The saturation field of a Heisenberg magnet on a graph of six sites and six bonds

Site i has spin sᵢ and spin vector Sᵢ (ħ = 1). When −BΣᵢ Sᵢᶻ is added, the fully polarized state is a ground state exactly when B ≥ B*. Enclose B* for
  (a) H = S₁·S₂ + S₂·S₃ + S₃·S₄ + S₃·S₅ + S₃·S₆ + S₅·S₆, with spin 1/2 on sites 1, 3, 4, 5 and 6; 5/2 on site 2
  (b) H = 2S₁·S₂ + S₂·S₃ + S₃·S₄ + S₃·S₅ + S₃·S₆ + 2S₅·S₆, with all spins 1/2
  (c) H = 2S₁·S₂ + S₂·S₃ + 2S₃·S₄ + 2S₃·S₅ + 2S₃·S₆ + 3S₅·S₆, with all spins 1/2
  (d) H = S₁·S₂ + S₂·S₃ + S₃·S₄ + S₃·S₅ + S₃·S₆ + 2S₅·S₆, with spin 3/2 on sites 1 and 3; 1/2 on sites 2, 4, 5 and 6

Bounds are rounded outwards (lower ones down, upper ones up). Percentages come from the rounded numbers as printed.

(a) Put nᵢ = sᵢ − Sᵢᶻ ≥ 0 and let J be the couplings. Counted from the polarized state, the energy is Σ Jnᵢnⱼ + Σ (B − Σⱼ Jsⱼ)nᵢ plus the transverse exchange. With |A|² = A†A, that exchange is the cross part of W/2, where
  W = (1/18)|9S₁⁺ + 2S₂⁺|² + (1/34)|2S₃⁺ + 17S₄⁺|² + (1/414)|23S₂⁺ + 18S₃⁺|² + (1/30)|2S₃⁺ + 15S₅⁺ + 2S₆⁺|² + (13/510)|2S₃⁺ + 17S₆⁺|² + (285/782)|S₃⁺|².
The rest of W is Σ κᵢSᵢ⁻Sᵢ⁺, and Sᵢ⁻Sᵢ⁺ = nᵢ(2sᵢ + 1 − nᵢ) ≤ 2sᵢnᵢ. Both W and Σ Jnᵢnⱼ are nonnegative and can be dropped. So no number of flips lowers the energy once B ≥ Σⱼ Jsⱼ + κᵢsᵢ at every site:
site | Σⱼ Jsⱼ | κᵢ | field
1 | 5/2 | 9/2 | 19/4
2 | 1 | 2/9 + 23/18 = 3/2 | 19/4
3 | 4 | 2/17 + 18/23 + 2/15 + 26/255 + 285/782 = 3/2 | 19/4
4 | 1/2 | 17/2 | 19/4
5 | 1 | 15/2 | 19/4
6 | 1 | 2/15 + 221/30 = 15/2 | 19/4
So B* ≤ 19/4.

One magnon, made by Σ uᵢSᵢ⁻, lowers the energy if B < Σ Jsᵢsⱼ(uᵢ − uⱼ)²/Σ sᵢuᵢ². With u = (1, −1, 6, −1, −1, −1),
  B* ≥ [(5/4)·2² + 2·7²]/[(9/2)·1² + (1/2)·6²] = 206/45 ≥ 4.5777.

Hence 4.5777 ≤ B* ≤ 4.75, a gap of 3.8% of the lower bound. Numerically (uncertified) B* ≈ 4.5991, so the upper bound has 88% of the slack.

(b) Now
  W = (1/14)|7S₁⁺ + 4S₂⁺|² + (1/18)|2S₃⁺ + 9S₄⁺|² + (1/266)|19S₂⁺ + 14S₃⁺|² + (1/10)|2S₃⁺ + 5S₅⁺ + 4S₆⁺|² + (1/90)|2S₃⁺ + 9S₆⁺|² + (11/114)|S₃⁺|².
It is enough that B reach these fields:
site | Σⱼ Jsⱼ | κᵢ | field
1 | 1 | 7/2 | 11/4
2 | 3/2 | 8/7 + 19/14 = 5/2 | 11/4
3 | 2 | 2/9 + 14/19 + 2/5 + 2/45 + 11/114 = 3/2 | 11/4
4 | 1/2 | 9/2 | 11/4
5 | 3/2 | 5/2 | 11/4
6 | 3/2 | 8/5 + 9/10 = 5/2 | 11/4
So B* ≤ 11/4.

With u = (2, −3, 4, −1, −1, −1),
  B* ≥ [(5/4)·5² + (1/4)·7²]/[(1/2)·2² + (1/2)·3² + (1/2)·4² + (3/2)·1²] = 87/32 ≥ 2.7187.

Hence 2.7187 ≤ B* ≤ 2.75, a gap of 1.2% of the lower bound. Numerically B* ≈ 2.7247, so the upper bound has 81% of the slack.

(c) Now
  W = (1/7)|7S₁⁺ + 2S₂⁺|² + (1/7)|2S₃⁺ + 7S₄⁺|² + (1/266)|38S₂⁺ + 7S₃⁺|² + (1/4)|2S₃⁺ + 4S₅⁺ + 3S₆⁺|² + (1/28)|2S₃⁺ + 7S₆⁺|² + (27/266)|S₃⁺|².
It is enough that B reach these fields:
site | Σⱼ Jsⱼ | κᵢ | field
1 | 1 | 7 | 9/2
2 | 3/2 | 4/7 + 38/7 = 6 | 9/2
3 | 7/2 | 4/7 + 7/38 + 1 + 1/7 + 27/266 = 2 | 9/2
4 | 1 | 7 | 9/2
5 | 5/2 | 4 | 9/2
6 | 5/2 | 9/4 + 7/4 = 4 | 9/2
So B* ≤ 9/2.

With u = (0, −1, 7, −2, −2, −2),
  B* ≥ [(1/2)·1² + (1/4)·8² + (3/2)·9²]/[(1/2)·1² + (1/2)·7² + (3/2)·2²] = 138/31 ≥ 4.4516.

Hence 4.4516 ≤ B* ≤ 4.5, a gap of 1.1% of the lower bound. Numerically B* ≈ 4.4605, so the upper bound has 82% of the slack.

(d) Now
  W = (1/5)|S₃⁺ + 5S₄⁺|² + (1/21)|7S₁⁺ + 3S₂⁺|² + (1/77)|11S₂⁺ + 7S₃⁺|² + (1/3)|S₃⁺ + 3S₅⁺ + 2S₆⁺|² + (1/15)|S₃⁺ + 5S₆⁺|² + (16/165)|S₃⁺|².
It is enough that B reach these fields:
site | Σⱼ Jsⱼ | κᵢ | field
1 | 1/2 | 7/3 | 4
2 | 3 | 3/7 + 11/7 = 2 | 4
3 | 2 | 1/5 + 7/11 + 1/3 + 1/15 + 16/165 = 4/3 | 4
4 | 3/2 | 5 | 4
5 | 5/2 | 3 | 4
6 | 5/2 | 4/3 + 5/3 = 3 | 4
So B* ≤ 4.

With u = (−1, 6, −3, 2, 2, 2),
  B* ≥ [(3/4)·7² + (3/4)·9² + (9/4)·5²]/[(3/2)·1² + (1/2)·6² + (3/2)·3² + (3/2)·2²] = 205/52 ≥ 3.9423.

Hence 3.9423 ≤ B* ≤ 4, a gap of 1.5% of the lower bound. Numerically B* ≈ 3.9472, so the upper bound has 92% of the slack.